Temple's inequality for a hindered plane rotor

(a) A plane rotor has H = −d²/dθ² + V with V = −cos θ − (1/5) cos 2θ − (1/10) cos 3θ, on 2π-periodic functions and in units of its rotational constant. E₀ is its lowest energy among states odd in θ. Enclose E₀ from the mean and variance of H in simple states, with a proved bound on the next level.
(b) As in (a), with V = −cos θ − cos 2θ − (1/10) cos 3θ.

Bounds are rounded outwards (lower ones down, upper ones up), and energy variances are rounded up. Gaps and percentages come from the rounded numbers as printed.

(a) Writing ψ = f(θ) sin θ turns H into −∇² + V on f, where ∇²f = f″ + 2f′ cot θ, with weight sin²θ, and V gains the constant 1. With c = cos θ ∈ [−1, 1] and the constant 1 included, V = −2c³/5 − 2c²/5 − 7c/10 + 6/5.

Let E₁ be the next level in this sector. Without V, level n is n(n + 2). Since
  V + 3/10 = −2c³/5 − 2c²/5 − 7c/10 + 3/2 = (1 − c)[(2/5)(c + 1)² + 11/10] ≥ 0
min–max gives E₁ ≥ 3 − 3/10 = 27/10.

If E₁ ≥ ρ, then (H − E₀)(H − ρ) ≥ 0, so a state of mean energy η < ρ and variance σ² gives Temple's bounds η − σ²/(ρ − η) ≤ E₀ ≤ η. Take ρ = 27/10.

For f = 1 + c/3, (H − 1)f = −2c⁴/15 − 8c³/15 − 19c²/30 + 11c/30 + 1/5. Averaging over the normalized measure, ⟨cⁿ⁺²⟩/⟨cⁿ⟩ = (n + 1)/(n + 4) and odd moments vanish, so ⟨c²⟩ = 1/4, ⟨c⁴⟩ = 1/8, ⟨c⁶⟩ = 5/64 and ⟨c⁸⟩ = 7/128. Then
  ‖f‖² = ⟨c²/9 + 2c/3 + 1⟩ = 1/36 + 1 = 37/36
  (f, (H − 1)f) = ⟨−2c⁵/45 − 14c⁴/45 − 67c³/90 − 23c²/45 + 13c/30 + 1/5⟩ = −7/180 − 23/180 + 1/5 = 1/30
  ‖(H − 1)f‖² = ⟨4c⁸/225 + 32c⁷/225 + 34c⁶/75 + 26c⁵/45 − 13c⁴/300 − 61c³/90 − 107c²/900 + 11c/75 + 1/25⟩ = 7/7200 + 17/480 − 13/2400 − 107/3600 + 1/25 = 33/800
so η = 1 + (1/30)/(37/36) = 191/185 and σ² = (33/800)/(37/36) − (6/185)² < 0.0391. Thus E₀ ≥ 191/185 − 0.0391/(27/10 − 191/185) > 1.0089.

For f = 1 + c/3 + c²/12, (H − 1)f = −c⁵/30 − c⁴/6 − 71c³/120 + c²/20 + 11c/30 + 1/30. With ⟨c¹⁰⟩ = 21/512 as well,
  ‖f‖² = ⟨c⁴/144 + c³/18 + 5c²/18 + 2c/3 + 1⟩ = 1/1152 + 5/72 + 1 = 137/128
  (f, (H − 1)f) = ⟨−c⁷/360 − c⁶/40 − 199c⁵/1440 − 259c⁴/720 − 49c³/90 + 7c²/40 + 17c/45 + 1/30⟩ = −1/512 − 259/5760 + 7/160 + 1/30 = 139/4608
  ‖(H − 1)f‖² = ⟨c¹⁰/900 + c⁹/90 + 121c⁸/1800 + 349c⁷/1800 + 1483c⁶/4800 − 661c⁵/3600 − 177c⁴/400 − c³/360 + 31c²/225 + 11c/450 + 1/900⟩ = 7/153600 + 847/230400 + 1483/61440 − 177/3200 + 31/900 + 1/900 = 2489/307200
so η = 1 + (139/4608)/(137/128) = 5071/4932 and σ² = (2489/307200)/(137/128) − (139/4932)² < 0.00678. Thus E₀ ≥ 5071/4932 − 0.00678/(27/10 − 5071/4932) > 1.0241.

So 1.0241 ≤ E₀ ≤ 1.0282, a gap of 0.18% of the height above the bottom of the well (2.33). Numerically (uncertified) E₀ ≈ 1.02756. On the same scale the lower bounds 1.0089 and 1.0241 miss it by 0.80% and 0.15%, and the upper bounds 1.0325 and 1.0282 by 0.21% and 0.027%. With the numerical E₁ ≈ 4.020 for ρ, the last state would give about 1.02592 (uncertified).

(b) With c = cos θ ∈ [−1, 1] and the constant 1 included, V = −2c³/5 − 2c² − 7c/10 + 2.

Without V, level n is n(n + 2). Since
  V + 9/8 = −2c³/5 − 2c² − 7c/10 + 25/8 = (1 − c)[(c + 1)(2c/5 + 2) + 11/10] + 1/40 ≥ 0
min–max gives E₁ ≥ 3 − 9/8 = 15/8.

Take ρ = 15/8.

For f = 1, (H − 2)f = −2c³/5 − 2c² − 7c/10. Averaging over the normalized measure, ⟨cⁿ⁺²⟩/⟨cⁿ⟩ = (n + 1)/(n + 4) and odd moments vanish, so ⟨c²⟩ = 1/4, ⟨c⁴⟩ = 1/8 and ⟨c⁶⟩ = 5/64. Then
  (f, (H − 2)f) = ⟨−2c³/5 − 2c² − 7c/10⟩ = −1/2
  ‖(H − 2)f‖² = ⟨4c⁶/25 + 8c⁵/5 + 114c⁴/25 + 14c³/5 + 49c²/100⟩ = 1/80 + 57/100 + 49/400 = 141/200
so η = 2 − 1/2 = 3/2 and σ² = 141/200 − (1/2)² = 91/200. Thus E₀ ≥ 3/2 − (91/200)/(15/8 − 3/2) = 43/150 > 0.2866.

For f = 1 + 2c/5 + 2c²/5, (H − 1)f = −4c⁵/25 − 24c⁴/25 − 37c³/25 + 33c²/25 + 9c/10 + 1/5. With ⟨c⁸⟩ = 7/128 and ⟨c¹⁰⟩ = 21/512 as well,
  ‖f‖² = ⟨4c⁴/25 + 8c³/25 + 24c²/25 + 4c/5 + 1⟩ = 1/50 + 6/25 + 1 = 63/50
  (f, (H − 1)f) = ⟨−8c⁷/125 − 56c⁶/125 − 142c⁵/125 − 128c⁴/125 − 74c³/125 + 44c²/25 + 49c/50 + 1/5⟩ = −7/200 − 16/125 + 11/25 + 1/5 = 477/1000
  ‖(H − 1)f‖² = ⟨16c¹⁰/625 + 192c⁹/625 + 872c⁸/625 + 1512c⁷/625 − 79c⁶/125 − 3562c⁵/625 − 816c⁴/625 + 223c³/125 + 669c²/500 + 9c/25 + 1/25⟩ = 21/20000 + 763/10000 − 79/1600 − 102/625 + 669/2000 + 1/25 = 9571/40000
so η = 1 + (477/1000)/(63/50) = 193/140 and σ² = (9571/40000)/(63/50) − (53/140)² < 0.0466. Thus E₀ ≥ 193/140 − 0.0466/(15/8 − 193/140) > 1.2847.

So 1.2847 ≤ E₀ ≤ 1.3786, a gap of 2.7% of the height above the bottom of the well (3.47). Numerically (uncertified) E₀ ≈ 1.37488. On the same scale the lower bounds 0.2866 and 1.2847 miss it by 31% and 2.6%, and the upper bounds 1.5000 and 1.3786 by 3.6% and 0.11%. With the numerical E₁ ≈ 4.023 for ρ, the last state would give about 1.36095 (uncertified).